Weighted clusters for the spin-1/2 XY model on the pendant-spin NiAs net, J = (1, 1, 1), Δ = 0

Spins 1/2 sit on the infinite NiAs net with one extra site hanging from every site. Its 3D cell has eight sites (A1, A2, B1, B2, C1, C2, D1, D2), and B1(−1,0,0) is B1 shifted by (−1,0,0) cells. Each cell's 16 bonds form three symmetry classes:
class 1, J₁ = 1: A1–B1, A1–B1(−1,0,0), A1–B1(0,1,0), A1–B2, A1–B2(1,0,0), A1–B2(0,−1,0), A2–B1, A2–B1(−1,0,0), A2–B1(0,1,0), A2–B2(0,0,1), A2–B2(1,0,1), A2–B2(0,−1,1) (making a connected net)
class 2, J₂ = 1: A1–C2, A2–C1 (to the pendant sites, making dimers)
class 3, J₃ = 1: B1–D2, B2–D1 (to the pendant sites, making dimers)
H = Σ J (SˣᵢSˣⱼ + SʸᵢSʸⱼ + Δ SᶻᵢSᶻⱼ) counts each bond once, with Δ = 0 and ħ = 1. Bound the ground-state energy per site, e.

Bounds are rounded outwards (lower ones down, upper ones up). Unless stated otherwise, gaps and percentages come from the printed numbers.

Let t₁, t₂, t₃ be the means of ⟨SˣSˣ + SʸSʸ⟩ over each class and z₁, z₂, z₃ those of ⟨SᶻSᶻ⟩ over each class. Then e = 1.5 t₁ + 0.25 t₂ + 0.25 t₃. One bond splits by its total Sᶻ, with levels −0.5, 0.5, 0. Term by term, e ≥ −2 × 0.5 = −1.0000.

Any state bounds e from above. These repeat a unit along the given cell vectors, perhaps with commuting or disjoint gates on top, so that interval arithmetic can evaluate them on the infinite lattice.
optimized unit | repeated by | e ≤
eight unentangled spins | (1,0,0) (0,1,0) (0,0,1) | −0.5 + 10⁻⁶
eight spins with 16 commuting gates exp(−iθSᶻSᶻ), one a bond, in local axes | (1,0,0) (0,1,0) (0,0,1) | −0.5254
one 16-site cluster | (1,2,0) (1,1,−1) (1,0,0) | −0.5173
one 16-site cluster joined by two 4-site gates | (1,2,0) (1,0,0) (0,0,1) | −0.5226

For Anderson's cluster bound, spread one cell's total couplings, 12 for t₁, 2 for t₂, 2 for t₃, 0 for z₁, 0 for z₂ and 0 for z₃, over the matching terms in a cluster, to make an operator W. Averaged over its symmetry copies, ⟨W⟩ = 8e in the ground state, so e ≥ λ/8 for its lowest eigenvalue λ. The weights can be tuned, and other terms added with weights that cancel over equivalent places, since neither changes that average. These are six of 32 clusters tried with tuned weights, each the best trade-off of bound and simplicity in its size range, except V, picked as a weaker contrast:
I, a class-1 bond with three of its twelve neighbours: A1, B1, A2, C2, D2
II, a class-1 bond with six of its twelve neighbours: A1, B1, C2, B2(1,0,0), B2(0,−1,0), A1(1,0,0), A1(0,−1,0), D2
III, A1 with its seven neighbours and two further sites: A1, B1, B2, B1(−1,0,0), B1(0,1,0), C2, B2(1,0,0), B2(0,−1,0), A2(0,0,−1), D1
IV, a class-1 bond with ten of its twelve neighbours: A1, B1, A2, C2, D2, B1(−1,0,0), B1(0,1,0), B2(1,0,0), B2(0,−1,0), B2, A1(1,0,0), A1(0,−1,0)
V, a class-1 hexagon with six of its 25 neighbours: A1, B1, A1(1,0,0), B1(1,1,0), A1(1,1,0), B1(0,1,0), C2, C2(1,0,0), C2(1,1,0), D2, D2(0,1,0), D2(1,1,0)
VI, a class-1 bond with its twelve neighbours: A1, B1, A2, C2, D2, B1(−1,0,0), B1(0,1,0), B2(1,0,0), B2(0,−1,0), B2, A1(1,0,0), A1(0,−1,0), A2(1,0,0), A2(0,−1,0)

The table has certified lower bounds on e, with the number of free weights in brackets. The gap is from a row's best bound to the best trial state's energy, relative to that energy's magnitude, 0.5254.
cluster | sites | bonds by class | equal weights | tuned weights | added pair terms | added four-site terms | gap | seconds
I | 5 | 2+1+1 | −0.6563 | −0.6522 (2) | −0.6510 (4) | −0.6510 (7) | 24% | 0.1
II | 8 | 7+1+1 | −0.6167 | −0.5877 (6) | −0.5868 (12) | −0.5868 (84) | 12% | 1
III | 10 | 9+1+1 | −0.5913 | −0.5661 (10) | −0.5631 (32) | not run | 7.2% | 2
IV | 12 | 13+1+1 | −0.5921 | −0.5576 (14) | −0.5557 (44) | not run | 5.8% | 9
V | 12 | 6+3+3 | −0.5960 | none free | none free | not run | 13% | 0.2
VI | 14 | 15+1+1 | −0.5815 | −0.5512 (16) | −0.5489 (64)* | not run | 4.5% | 49
A * marks a search that stopped early. On VI, tuned weights close 54% of the gap from −0.5815 and added pair terms 4.1%. The 10 sites of III beat the 12 of V by 0.0329.

Number the sites of III from 1 to 10. Each row's terms share its weight evenly.
for | terms | equal weight | mean in a ground state of that W | tuned weight
t₁ | 1–2 | 4/3 | −0.285 | 0.6
t₁ | 1–3 | 4/3 | −0.207 | 8.1
t₁ | 1–4, 1–5 | 8/3 | −0.285 | 1.3
t₁ | 1–7, 1–8 | 8/3 | −0.264 | 1.5
t₁ | 3–9 | 4/3 | −0.233 | 0.8
t₁ | 7–9, 8–9 | 8/3 | −0.325 | −0.3
t₂ | 1–6 | 2 | −0.308 | 2
t₃ | 3–10 | 2 | −0.409 | 2
z₁ | 1–2 | 0 | −0.036 | 1.1
z₁ | 1–3 | 0 | −0.018 | −6.1
z₁ | 1–4, 1–5 | 0 | −0.036 | 2.3
z₁ | 1–7, 1–8 | 0 | −0.030 | 2
z₁ | 3–9 | 0 | −0.036 | 0.4
z₁ | 7–9, 8–9 | 0 | −0.086 | 0.3
z₂ | 1–6 | 0 | −0.059 | 0
z₃ | 3–10 | 0 | −0.161 | 0
Equal weights let t₁ be −0.325 on 7–9 but −0.207 on the equivalent 1–3. Tuning gives these two terms the weights −0.15 and 8.1, and both means become −0.275 in a mixture of the tuned W's lowest states. For total Sᶻ = 0, 1, 2, 3, 4, W's lowest levels are −4.5283, −4.5279, −4.4825, −4.2824, −3.1245, and no other sector goes below the least of them. With these rounded weights, interval Cholesky factorization proves W ≥ −4.5284, so e ≥ −0.5661.

That optimum still tells apart operators that the lattice makes equivalent. Added terms equalize the sets (a), (b) and (c) in turn, each the best of up to four tried, using eight of the 22 further free weights.
set | added terms | mean just before its turn | weight
(a) | SˣSˣ + SʸSʸ on 2–4, 2–5 | 0.272 | 0.75
(a) | SˣSˣ + SʸSʸ on 3–7, 3–8 | 0.257 | −0.89
(a) | SˣSˣ + SʸSʸ on 4–5 | 0.272 | 0.08
(a) | SˣSˣ + SʸSʸ on 7–8 | 0.273 | 0.06
(b) | SˣSˣ + SʸSʸ on 2–6 | 0.280 | 0.41
(b) | SˣSˣ + SʸSʸ on 3–6 | 0.265 | −0.57
(b) | SˣSˣ + SʸSʸ on 4–6, 5–6 | 0.280 | 0.08
(b) | SˣSˣ + SʸSʸ on 6–7, 6–8 | 0.272 | 0.08
(c) | SˣSˣ + SʸSʸ on 2–7, 2–8 | 0.278 | 0.72
(c) | SˣSˣ + SʸSʸ on 3–4, 3–5 | 0.263 | −0.86
(c) | SˣSˣ + SʸSʸ on 4–8, 5–7 | 0.278 | 0.14
The 16 earlier weights are now 2.93, 5.83, 1.24, 1.38, 0.86, −0.24, 2, 2, −1.55, −3.37, 2.18, 2.01, 0.47, 0.26, 0, 0. With this rounding, W ≥ −4.5164, so e ≥ −0.5646, a gain of 0.0015. With unrounded weights, the three steps bring 25%, 29% and 46% of the gain. The table's −0.5631 comes from a separate certificate, with all 32 free weights tuned to seven decimals.

The best lower bound is the table's entry for VI with added pair terms, whose certificate isn't printed. So −0.5489 ≤ e ≤ −0.5254, which is 0.0254 to 0.0489 below the unentangled state's −0.5. Quantum Monte Carlo on 1152 sites at temperature 1/40 gives an uncertified −0.5283 ± 0.0001, 88% of the way from the lower bound to the upper.
uncertified mean | optimum of cluster VI | best trial state | difference × coefficient in e
t₁ | −0.2669 | −0.2550 | 0.0179
t₂ | −0.2966 | −0.2881 | 0.0021
t₃ | −0.2966 | −0.2834 | 0.0033
z₁ | −0.0250 | −0.0196 | 0.0000
z₂ | −0.0491 | −0.0421 | 0.0000
z₃ | −0.0491 | −0.0391 | 0.0000
The last column adds up to 0.0233, which differs from cluster VI's gap of 0.0235 as its optimum's means are only approximate.

Retuning cluster IV, without added terms, at other values of Δ gives these bounds, beside some of its uncertified means:
Δ | e ≥ | z₁ | z₂ | z₃
−0.6 | −0.5201 | −0.02 | −0.04 | −0.04
−0.4 | −0.5316 | −0.02 | −0.04 | −0.05
−0.2 | −0.5440 | −0.03 | −0.05 | −0.06
0.2 | −0.5728 | −0.03 | −0.06 | −0.07
0.4 | −0.5900 | −0.04 | −0.06 | −0.08
0.8 | −0.6357 | −0.06 | −0.09 | −0.12
Used as a trial state at another Δ, the original ground state has energy e + (1.5 z₁ + 0.25 z₂ + 0.25 z₃)(Δ), which can't be below that row's bound. Since e ≤ −0.5254, Δ = 0.8 gives 1.5 z₁ + 0.25 z₂ + 0.25 z₃ ≥ (−0.6357 + 0.5254)/0.8 ≥ −0.138 and Δ = −0.6 gives 1.5 z₁ + 0.25 z₂ + 0.25 z₃ ≤ (−0.5201 + 0.5254)/(−0.6) ≤ −0.008.